Counting the levels of the Hellmann pseudopotential

In the continuum in three dimensions, H = −½∇² + V(r) in atomic units, with V(r) = −1/r + 0.5e^(−r)/r. For E = −0.008, −0.014 and −0.03, limit the number N(ℓ) of levels below E with angular momentum ℓ, and the total Σ(2ℓ + 1)N(ℓ).

Limits and their constants are rounded outwards to the digits shown (lower ones down, upper ones up), before being turned into whole counts. The tables' limits and the percentages come from the printed numbers.

In t = ln r, N(ℓ) counts the levels of −d²/dt² − q below −λ², where λ = ℓ + ½ and q = r²(E − V)/0.5. At E = −0.008, q = r(2 − 0.016r − e^(−r)), which peaks at r ≈ 62 and vanishes at 125. As q ≤ 62.5 ≤ 8.5², only ℓ ≤ 7 can count (Hardy). Each nodal interval needs its own share of ∫q₊^p dt, where q₊ = max(q, 0) (Bargmann for p = 1, otherwise Glaser–Martin–Grosse–Thirring):
∫q₊ dt ≈ 124.00, times 1/2, gives N ≤ 62.01/λ
∫q₊² dt ≈ 5204.6, times 3/16, gives N ≤ 975.9/λ³
∫q₊⁴ dt ≈ 1.3951×10⁷, times 945/8192, gives N ≤ 1610000/λ⁷
∫√q₊ dt ≈ 24.137, times 2/π, gives N ≤ 15.37, as V is monotonic (Calogero–Cohn)
Solvable wells in t, with y ∝ r^b, give both limits. Morse's c + A(2y − y²) has ⌈(√A − √(λ² − c))/|b| − ½⌉ levels. A negative count means none. Interval arithmetic proves:
(a) Aimed at ℓ = 0, y = r/62 allows q ≥ −0.37 + 62(2y − y²), so N ≥ ⌈7.374 − √(λ² + 0.37)⌉.
(b) Aimed at ℓ = 5, y = r/62 allows q ≤ 1.99 + 61(2y − y²), so N ≤ ⌈7.311 − √(λ² − 1.99)⌉ for λ² > 1.99.
(c) Aimed at ℓ = 0, y = r/68 allows q ≤ 69(2y − y²), so N ≤ ⌈7.807 − λ⌉.
The table has the three integral limits that depend on λ, which are to be rounded down, and the lettered ones, which are to be rounded up. Then come the range that all the limits prove, Calogero and Cohn's included, and the true N from a validated node count.
ℓ | p=1 | p=2 | p=4 | (a) | (b) | (c) | proved | N
0 | 124.1 | 7810 | 207000000 | 6.58 | none | 7.31 | 7–8 | 7
1 | 41.4 | 290 | 94300 | 5.75 | 6.81 | 6.31 | 6–7 | 6
2 | 24.9 | 62.5 | 2640 | 4.80 | 5.25 | 5.31 | 5–6 | 5
3 | 17.8 | 22.8 | 251 | 3.82 | 4.11 | 4.31 | 4–5 | 4
4 | 13.8 | 10.8 | 43.1 | 2.83 | 3.04 | 3.31 | 3–4 | 3
5 | 11.3 | 5.87 | 10.6 | 1.84 | 1.995 | 2.31 | 2 | 2
6 | 9.54 | 3.56 | 3.29 | 0.84 | 0.97 | 1.31 | 1 | 1
7 | 8.27 | 2.32 | 1.21 | −0.16 | −0.05 | 0.31 | 0 | 0
The total, 140, is bracketed by 7 + 18 + 25 + 28 + 27 + 22 + 13 = 140 and 8 + 21 + 30 + 35 + 36 + 22 + 13 = 165. For ℓ ≤ 7, Bargmann alone allows 961, and all the integrals 439. Numerically, as λ rises from ½, N drops at λ ≈ 1.33, 2.39, 3.40, 4.41, 5.41, 6.41 and 7.41. These have Σλ ≈ 30.76 and Σλ³ ≈ 969.7, which are 50% and 99% of their Lieb–Thirring limits, 62.01 and 975.9.

At E = −0.014, q = r(2 − 0.028r − e^(−r)), which peaks at r ≈ 36 and vanishes at 71.4. As q ≤ 35.72 ≤ 6.5², only ℓ ≤ 5 can count. The integrals are about 70.429, 1697.0, 1487300 and 18.074, so N ≤ 35.22/λ, 318.2/λ³, 171600/λ⁷ and 11.51.
(a) Aimed at ℓ = 4, y = r/36 allows q ≥ −1.41 + 37(2y − y²), so N ≥ ⌈5.582 − √(λ² + 1.41)⌉.
(b) Aimed at ℓ = 0, y = r/33 allows q ≥ −0.43 + 34(2y − y²), so N ≥ ⌈5.330 − √(λ² + 0.43)⌉.
(c) Aimed at ℓ = 0, y = r/36 allows q ≤ 36(2y − y²), so N ≤ ⌈5.500 − λ⌉.
ℓ | p=1 | p=2 | p=4 | (a) | (b) | (c) | proved | N
0 | 70.5 | 2550 | 22000000 | 4.29 | 4.50 | 5.00 | 5 | 5
1 | 23.5 | 94.3 | 10100 | 3.66 | 3.69 | 4.00 | 4 | 4
2 | 14.1 | 20.4 | 282 | 2.81 | 2.74 | 3.00 | 3 | 3
3 | 10.1 | 7.43 | 26.7 | 1.88 | 1.76 | 2.00 | 2 | 2
4 | 7.83 | 3.50 | 4.60 | 0.92 | 0.78 | 1.00 | 1 | 1
5 | 6.41 | 1.92 | 1.13 | −0.05 | −0.21 | 0.00 | 0 | 0
The total is exactly 5 + 12 + 15 + 14 + 9 = 55.

At E = −0.03, q = r(2 − 0.06r − e^(−r)), which peaks at r ≈ 17 and vanishes at 33.3. As q ≤ 16.67 ≤ 4.5², only ℓ ≤ 3 can count. The integrals are about 32.333, 366.86, 70422 and 12.122, so N ≤ 16.17/λ, 68.79/λ³, 8124/λ⁷ and 7.72.
(a) Aimed at ℓ = 2, y = r/17 allows q ≥ −1.52 + 18(2y − y²), so N ≥ ⌈3.742 − √(λ² + 1.52)⌉.
(b) Aimed at ℓ = 0, y = r/15 allows q ≥ −0.52 + 16(2y − y²), so N ≥ ⌈3.500 − √(λ² + 0.52)⌉.
(c) Aimed at ℓ = 0, y = r/17 allows q ≤ 17(2y − y²), so N ≤ ⌈3.624 − λ⌉.
ℓ | p=1 | p=2 | p=4 | (a) | (b) | (c) | proved | N
0 | 32.4 | 551 | 1040000 | 2.41 | 2.62 | 3.13 | 3–4 | 3
1 | 10.8 | 20.4 | 476 | 1.80 | 1.83 | 2.13 | 2–3 | 3
2 | 6.47 | 4.41 | 13.4 | 0.95 | 0.89 | 1.13 | 1–2 | 2
3 | 4.62 | 1.61 | 1.27 | 0.03 | −0.08 | 0.13 | 1 | 1
The total, 29, is bracketed by 3 + 6 + 5 + 7 = 21 and 4 + 9 + 10 + 7 = 30.

Where the rounded working above lands on a short decimal, the bound is taken one unit further out, to allow for the digits not shown.